Sums of squares for the gap of a qutrit chain with a matrix-product ground state

On an infinite chain with the states |0⟩, |1⟩, |2⟩, Ω has amplitudes ⋯A(s₁)A(s₂)⋯, where
A(0) = [[2,1], [1,1]]
A(1) = [[2,−1], [2,−2]]
A(2) = [[1,1], [−1,−1]]
In H = Σhᵢ, each h = 2P₁ + 3P₂ acts on 2 adjacent sites. The P's project on the spans of these vectors:
P₁: |22⟩
P₂: 3|00⟩ − |01⟩ − 4|02⟩ + 2|10⟩ − 3|11⟩ − 2|12⟩ − |20⟩ + |21⟩; 4|00⟩ + 4|02⟩ − 3|10⟩ − 3|12⟩ − 2|20⟩; 7|11⟩ − 2|12⟩ − 2|21⟩; 5|00⟩ + |01⟩ − 5|02⟩ − 8|10⟩ + |11⟩ − |12⟩ + |20⟩ − |21⟩
Bound the bulk gap Δ.

All bounds are rounded outwards (lower ones down, upper ones up). The percentage width comes from the printed bounds, as does the percentage after “at least”, which is rounded down.

The entries of A(s₁)A(s₂) give the 2-site states that occur in Ω:
(1,1): 5|00⟩ + 6|01⟩ + |02⟩ + 3|10⟩ + 2|11⟩ + 3|12⟩ + 3|20⟩ + 4|21⟩
(1,2): 3|00⟩ − 4|01⟩ + |02⟩ + |10⟩ + 3|12⟩ + 2|20⟩ − 3|21⟩
(2,1): 3|00⟩ + 4|01⟩ + 2|10⟩ + 4|12⟩ − 3|20⟩ − 4|21⟩
(2,2): 2|00⟩ − 3|01⟩ + 2|11⟩ + 4|12⟩ − 2|20⟩ + 3|21⟩
They span 4 of 9 dimensions. Products of length 2 span all 2×2 matrices and 3 sites have exactly 4 zero-energy states. So on any longer stretch those differ only by their end indices, and Ω is the infinite chain's only one.

The transfer map E(X) = ΣA(s)XA(s)ᵀ is [[9,1,1,3], [5,−3,−2,2], [5,−2,−3,2], [6,−2,−2,6]] on X₁₁,X₁₂,X₂₁,X₂₂. From (x + 1)(x − 12)(x² + 2x − 17) = 0 its top eigenvalue is λ = 12, with left eigenvector L = diag(2, 1) and right R = [[55,21], [21,41]]. The next in modulus is −5.24, so the correlation length is 1.21.

One site has density matrix [[414,193,145], [193,285,76], [145,76,207]]/906. A single mode Σₓe^(ikx)(Oₓ − ⟨O⟩)Ω is orthogonal to Ω, so Δ is at most its energy f/S, where f and S are the Fourier sums over all x of ⟨O₀†HOₓ⟩ and of the connected Cₓ = ⟨O₀†Oₓ⟩. Cₓ and S come from unrounded values:
O | ⟨O⟩ | C₀, C₁, C₂ | f | k | S | Δ ≤
|0⟩⟨0| | 69/151 | 0.248, 0.0514, −0.0135 | 0.8175 + 0.4407 cos k | 2π/3 | 0.2271 | 2.63
|0⟩⟨1| | 193/906 | 0.269, 0.0334, 0.0132 | 0.962 + 0.0856 cos k | 0 | 0.368 | 2.85
|0⟩⟨2| | 145/906 | 0.203, 0.00676, 0.00696 | 0.7486 + 0.05501 cos k | π | 0.2127 | 3.27
|1⟩⟨0| | 193/906 | 0.412, 0.0334, 0.0132 | 1.295 + 0.1421 cos k | 0 | 0.5109 | 2.82
|1⟩⟨1| | 95/302 | 0.216, −0.0712, 0.0315 | 0.465 + 0.0179 cos k | π | 0.470 | 0.952
|1⟩⟨2| | 38/453 | 0.221, 0.00382, 0.00181 | 1.17 + 0.0230 cos k | 0 | 0.232 | 5.15
|2⟩⟨0| | 145/906 | 0.431, 0.00676, 0.00696 | 1.235 + 0.07478 cos k | π | 0.4412 | 2.63
|2⟩⟨1| | 38/453 | 0.308, 0.00382, 0.00181 | 1.226 + 0.02501 cos k | π | 0.3058 | 3.93
|2⟩⟨2| | 69/302 | 0.176, −0.0522, 0.0271 | 0.3860 + 0.01358 cos k | π | 0.3738 | 0.997
Optimizing a plane wave of one tensor B that replaces the A's on 1, 2, 3, 4, 5 sites (8, 24, 72, 216, 648 parameters, 2 s) gives Δ ≤ 0.583, 0.5347, 0.5343, 0.5342, 0.5342 at k = π.

A short certificate, checked exactly, is M = 0.51{h₁,h₂} + 0.49{h₂,h₃} + {h₁,h₃} + ΣᵢΣ_P aᵢ(P) g(P) Pᵢ ≥ 0, where h = Σg(P) P:
P | g | a₁, a₂, a₃ | g − Σa
P₁ | 2 | 0.4, 0.8, 0.59 | 0.21
P₂ | 3 | 0.7, 1.44, 0.65 | 0.21
The anticommutators have total weight 1 at each distance up to 2, as in H², and farther terms commute and have products ≥ 0. So the translates of M add up to at most H² − 0.21H, and Δ ≥ 0.21.

Lower bounds. Let εₘ be the least nonzero level of m consecutive terms with open ends. Terms more than 1 apart commute, so their products are ≥ 0, and ‖h‖ ≤ 3. Squaring the block and adding its translates, as Knabe did, then gives Δ ≥ (mεₘ − 3)/(m − 1). Gosset and Mozgunov's weights j(m + 1 − j) on the terms give (25/21)(ε₄ − 3/5) at m = 4. More flexibly, a semidefinite program makes Σᵢⱼhᵢhⱼ/(m − |i − j|) − γΣhᵢ/m + Y⊗1 − 1⊗Y ≥ 0 on the block, where Y acts on the excited states of m − 1 terms, within each class of strings that they connect. Over all translates Y cancels and only distant products are missing, so H² ≥ γH and Δ ≥ γ.
m | largest matrix | εₘ ≥ | Knabe | Gosset–Mozgunov | unknowns in Y | γ | seconds
2 | 26 | 1.033 | none | none | 11 | fails (≈ −0.46) | 0.02
3 | 80 | 0.8561 | none | none | 254 | 0.456 | 0.1
4 | 242 | 0.7515 | 0.002 | 0.180 | 2927 | 0.5330 | 7

What mattered at m = 3. Each version of that inequality is limited by a worst block state (uncertified), whose products at distance 0, 1, … add up to about the best γ, in units of its energy. With Y = 0 it has 18, 54, 28% of its energy on successive terms, whereas Y forces equal shares.
version | % of its energy in the leading parts of h | products by distance | γ
Y = 0 | P₂: 98, P₁: 2 | 2.982, −3.219, 0.222 | none
no products beyond distance 1 | P₂: 100, the rest: <1 | 2.996, −3.280 | none
full | P₂: 100, the rest: <1 | 2.997, −2.694, 0.153 | 0.456
The best trial state puts <1, 100% of its energy in P₁, P₂.

So 0.5330 ≤ Δ ≤ 0.5342, a width of 0.22% of the upper bound. The level ε₄ exceeds Δ by at least 40%. A ring of 9 sites has gap 0.618 (uncertified), but these bounds are for the infinite chain.